Ground-state energy in 3 dimensions of matter with the Gaussian core exp(−8r²)

Identical classical particles lie in 3 dimensions at mean density 1, with the pair energy v(r) = exp(−8r²). Bound e₀, the infimum of the energy per particle e over all periodic configurations, with any cell and any number of particles in it.

Bounds are rounded outwards (lower ones down, upper ones up). Gaps come from the printed bounds.

Write v = s + w with s ≥ 0 and ŵ ≥ 0. This Gaussian has v̂(0) = (π/8)^(3/2) = 0.2461, less than v(0) = 1, so take s = v and w = 0. Poisson summation gives
e = b + ½ Σ n s(r) + ½ Σ m ŵ(k),
where n is the mean number of partners at distance r, m ≥ 0 is the Bragg intensity at |k| > 0 (1 for each reciprocal vector of a lattice), and transforms use exp(−2πik·x). Both sums are nonnegative, as in Onsager's argument, so e₀ ≥ b = [ŵ(0) − w(0)]/2 = 0.

Crystals, with the nonzero sum taken over all shells and its tail bounded:
crystal | first two r (n) | ½ Σ n s | first two k (m) | e, at most
fcc | 1.122 (12), 1.587 (6) | 0.000251621 | 1.091 (8), 1.26 (6) | 0.000251621
ideal hcp | 1.122 (12), 1.587 (6) | 0.000251621 | 1.029 (1.5), 1.091 (2) | 0.000251621
bcc | 1.091 (8), 1.26 (6) | 0.00030134902 | 1.122 (12), 1.587 (6) | 0.000301350
A15 | 1 (1.5), 1.118 (6) | 0.0004062295 | 1 (1.5), 1.118 (6) | 0.000406230
simple cubic | 1 (6), 1.414 (12) | 0.0010070632 | 1 (6), 1.414 (12) | 0.001007064
diamond | 0.866 (4), 1.414 (12) | 0.0049581812 | 0.866 (4), 1.414 (12) | 0.004958182

The sums can't both be small. For any radial Schwartz function g, Σ n g(r) − Σ m ĝ(k) = ĝ(0) − g(0), so g ≤ s and ĝ ≥ −ŵ give Cohn and Kumar's bound e₀ ≥ b + [ĝ(0) − g(0)]/2. One shell, the same in r and k, satisfies this identity for every cubic in x = πr² times e⁻ˣ if 8x² − 42x + 35 = 0 and n = m = eˣ/((4/3)x − 1). The larger root is x = 4.211, so r = 1.1578 and n = 14.61. A cubic can thus gain at most (14.61/2)(2.202×10⁻⁵ + 0), which rounds up to 0.000161. With x = πr² and y = πk², the transform takes x, x², x³ times e⁻ˣ to 1.5 − y, 3.75 − 5y + y², 13.125 − 26.25y + 10.5y² − y³ times e⁻ʸ. So
g = (0.00191 + 0.000254x + 0.000318x² − (9.57×10⁻⁵)x³) e⁻ˣ has
ĝ = (0.0022274375 + 0.000668125y − 0.00068685y² + (9.57×10⁻⁵)y³) e⁻ʸ.
Interval arithmetic proves both inequalities for this pair, which gains 0.00015871875: e₀ ≥ 0.000158.

Optimized polynomials, verified in the same way. Gaps are relative to the upper bound. The shells (uncertified) are the first with a weight over 0.001 in the relaxed optimum, the cheapest n, m ≥ 0 that obey Poisson's formula to that degree. No configuration need have them.
degree | r (n) | k (m) | lower bound | gap | seconds
3 | 1.158 (14.6) | 1.158 (14.6) | 0.0001608 | 36% | 0.05
7 | 1.144 (13.5), 1.918 (33.5) | 1.144 (13.5), 1.918 (33.5) | 0.0001932 | 23% | 0.07
11 | 1.142 (13.4), 1.886 (27.8) | 1.142 (13.4), 1.886 (27.8) | 0.0001962 | 22% | 0.09
19 | 1.142 (13.4), 1.871 (25) | 1.142 (13.4), 1.871 (25) | 0.0001973 | 22% | 0.1
31 | 1.142 (13.4), 1.871 (24.9) | 1.142 (13.4), 1.871 (24.9) | 0.000197375 | 22% | 0.2
So 0.000197375 ≤ e₀ ≤ 0.000251621.

On the fcc crystal, the slack n (s − g)/2 or m (ŵ + ĝ)/2 of the last g is shared as 13.8% at r = 1.122, 33.5% at r = 1.587, 1.1% at r = 1.944, 17.6% at k = 1.091, 29.6% at k = 1.26, 2.4% at k = 1.782 and 2.0% farther out.

With the g of degree 31, Σ n (s − g) is at most twice the gap of 5.4246×10⁻⁵ in any configuration at least as good as the best crystal here. For r ≤ 0.9, s − g ≥ 0.0012, so a particle averages at most 0.091 partners there, where an ideal gas has 3.1. For r ≤ 1.05, s − g ≥ 4.9×10⁻⁵, so a particle averages at most 2.3 partners there, where an ideal gas has 4.8.